Driven Jaynes–Cummings model: second level of a sector

A doublet (σz = ±1, σ₊ = σ₋† = |↑⟩⟨↓|) couples to an untruncated oscillator a. In units of a's quantum,
H = a†a + 2.5σz + 0.8(aσ₊ + a†σ₋) + (σ₊ + σ₋).
Enclose the second-lowest eigenvalue E among the states that H connects to |0,↓⟩ (no quanta).

Bounds are rounded outwards (lower ones down, upper ones up). Gaps and percentage errors come from the printed numbers.

aσ₊ annihilates |0,↓⟩, and σ₊ and a†σ₋ alternately generate |0,↓⟩, |0,↑⟩, |1,↓⟩, |1,↑⟩, |2,↓⟩, …. In this chain d(n) = ⟨n|H|n⟩ and β(n) = ⟨n−1|H|n⟩², counting sites from 0.
|j,↓⟩: d(2j) = j − 2.5, β(2j) = 0.64j.
|j,↑⟩: d(2j+1) = j + 2.5, β(2j+1) = 1.
Thus d = −2.5, 2.5, −1.5, 3.5, −0.5, 4.5, 0.5, 5.5, … and β = 0, 1, 0.64, 1, 1.28, 1, 1.92, 1, ….

For any weight q > 0, a link can lower the energy by at most qψ(n)² + (β/q)ψ(n−1)², by a completed square. So H ≥ diag R, with R(n) = d(n) − q(n) − β(n+1)/q(n+1) and q(0) = 0. For the tail, q(2j) = 0.5j and q(2j+1) = 5 give
R(2j) = j − 2.5 − 0.5j − 0.2 = 0.5j − 2.7,
R(2j+1) = j + 2.5 − 5 − 1.28 = j − 3.78.
Beyond site 6, R(n) ≥ R(7) = −0.78 ≥ x = −1.846, so there the pivots of H − x, eliminated inwards by p(n) = d(n) − x − β(n+1)/p(n+1), are at least q(n). From q(7) = 5, rounding down:
p(6): 2.346 − 1/5 → 2.146
p(5): 6.346 − 1.92/2.146 → 5.451
p(4): 1.346 − 1/5.451 → 1.162
p(3): 5.346 − 1.28/1.162 → 4.244
p(2): 0.346 − 1/4.244 → 0.11
p(1): 4.346 − 0.64/0.11 → −1.473
p(0): −0.654 + 1/1.473 → 0.024
With one negative pivot, Sylvester's law of inertia allows at most one level below x, so E ≥ −1.846.

Cutting the chain after site 6 can only raise each level (Ritz). At x = −1.844, rounding up:
p(6): 2.344 → 2.344
p(5): 6.344 − 1.92/2.344 → 5.525
p(4): 1.344 − 1/5.525 → 1.164
p(3): 5.344 − 1.28/1.164 → 4.245
p(2): 0.344 − 1/4.245 → 0.109
p(1): 4.344 − 0.64/0.109 → −1.527
p(0): −0.656 + 1/1.527 → −0.001
Two are negative, so E < −1.844.

Likewise, with more digits and enough sites to converge, for levels 1 to 3:
level | uncoupled | lower | upper
1 | −2.5 | −2.7174 | −2.7173
2 | −1.5 | −1.8447 | −1.8446
3 | −0.5 | −0.9681 | −0.9680
Levels 1 and 2 stay at least 0.872 apart.

Levels 1 to 3 have the mean spacing D ≈ 0.875. Each row is a separate certificate, whose pivots keep more digits than the worked ones.
last site kept | lower (pivots) | upper (chain cut there) | gap/D | time
1 | −2.78 (tail) | 2.70 | 6.3 | 3 ms
2 | −2.78 (tail) | −1.62 | 1.3 | 2 ms
4 | −1.8455 | −1.8377 | 0.0089 | 3 ms
5 | −1.8454 | −1.8435 | 0.0022 | 3 ms
7 | −1.844706 | −1.844688 | 2.1e-5 | 3 ms
9 | −1.844698119 | −1.844698043 | 8.7e-8 | 3 ms
(tail): set by the least R further out.

The uncertified eigenvector's largest weights are 85.3% on |1,↓⟩, 4.7% on |1,↑⟩ and 4.5% on |2,↓⟩, with ⟨a†a⟩ ≈ 0.995 and ⟨σz⟩ ≈ −0.871. Second-order perturbation theory about site 2 gives −1.5 − 0.64/4 − 1/5 ≈ −1.860, which is too low by 1.7% of D.